Proving the ground-state spin of a seven-site cluster with 10 bonds as the repulsion varies

The seven sites have one orbital each, and the 10 bonds are 1–2–…–7, 1–3, 2–4, 2–5 and 2–7. The Hamiltonian is H = −t Σ hᵢⱼ + U Σ nᵢ↑nᵢ↓, where hᵢⱼ = Σσ (c†ᵢσ cⱼσ + h.c.) hops along a bond. Here t = 1, so energies are in units of t.

E(S) is the finite model's lowest energy with eight electrons and total spin S. Which spin is lowest at each point of 12 ≤ U ≤ 24?

Lower bounds are rounded down, intervals where the spin is proved are rounded inwards, and those that contain a crossing outwards. Percentages come from the printed intervals.

The one-electron levels are −3.149, −1.282, −0.504, 0.384, 0.706, 1.651 and 2.194, so eight free electrons close a shell below a gap of 0.322. Values on a grid prove nothing in between, but each E is a minimum of functions linear in U, and so is concave. It therefore lies above the chord through any two lower bounds, between their points, and below the straight line ⟨H(U)⟩ of any one trial state, whose slope is that state's number of doubly occupied sites. The lower bounds below come from verified Cholesky factorizations (the numbers of multiplets are 490 for S = 0 and 588 for S = 1; 1.2 s in all), and the lines from the lowest state at each point, rounded upwards.

U | E(0) ≥ | line above E(0) | E(1) ≥ | line above E(1) | other spins ≥
12 | 8.0712 | −5.0128 + 1.0904U | 8.1503 | −4.7761 + 1.0773U | 8.3709
16 | 12.3459 | −4.4848 + 1.052U | 12.3765 | −4.2837 + 1.0413U | 12.5157
19 | 15.4768 | −4.2173 + 1.0366U | 15.4793 | −4.062 + 1.0285U | 15.5833
20 | 16.5114 | −4.1437 + 1.0328U | 16.5063 | −4.0043 + 1.0256U | 16.6012
24 | 20.6186 | −3.903 + 1.0218U | 20.5904 | −3.8238 + 1.0173U | 20.6573

The lines above E(1) from U = 20 and 24 meet at U ≈ 21.747, at a height of 18.2994. The nearest rival chord, under E(0), is at 18.3052 there and clears both ends too, so S = 1 on that whole interval. Between U = 19 and 20, the chord under E(1) minus the line −4.2173 + 1.0366U above E(0) goes from 0.0012 to −0.0084, which gives S = 0 from 19 up to 19.12. Between U = 20 and 19, the chord under E(0) minus the line −4.0043 + 1.0256U above E(1) goes from 0.0037 to −0.0053, which gives S = 1 from 20 down to 19.589. The points were chosen one at a time, each near the middle of a long stretch that was still open. Using every interval's chords and the lines from its two ends, they decide this much:

point added | proved | share of the range left open
12 and 24 | S = 0 on (12, 13.45); S = 1 on (23.04, 24) | 80%
20 | S = 0 on (12, 13.7); S = 1 on (19.88, 24) | 52%
16 | S = 0 on (12, 17.49); S = 1 on (19.77, 24) | 19%
19 | S = 0 on (12, 19.12); S = 1 on (19.45, 24) | 2.8%

The singlet and the triplet cross somewhere in 19.12 ≤ U ≤ 19.45. At U = 19 their lines' slopes are 1.0366 and 1.0285, so raising U favours the triplet.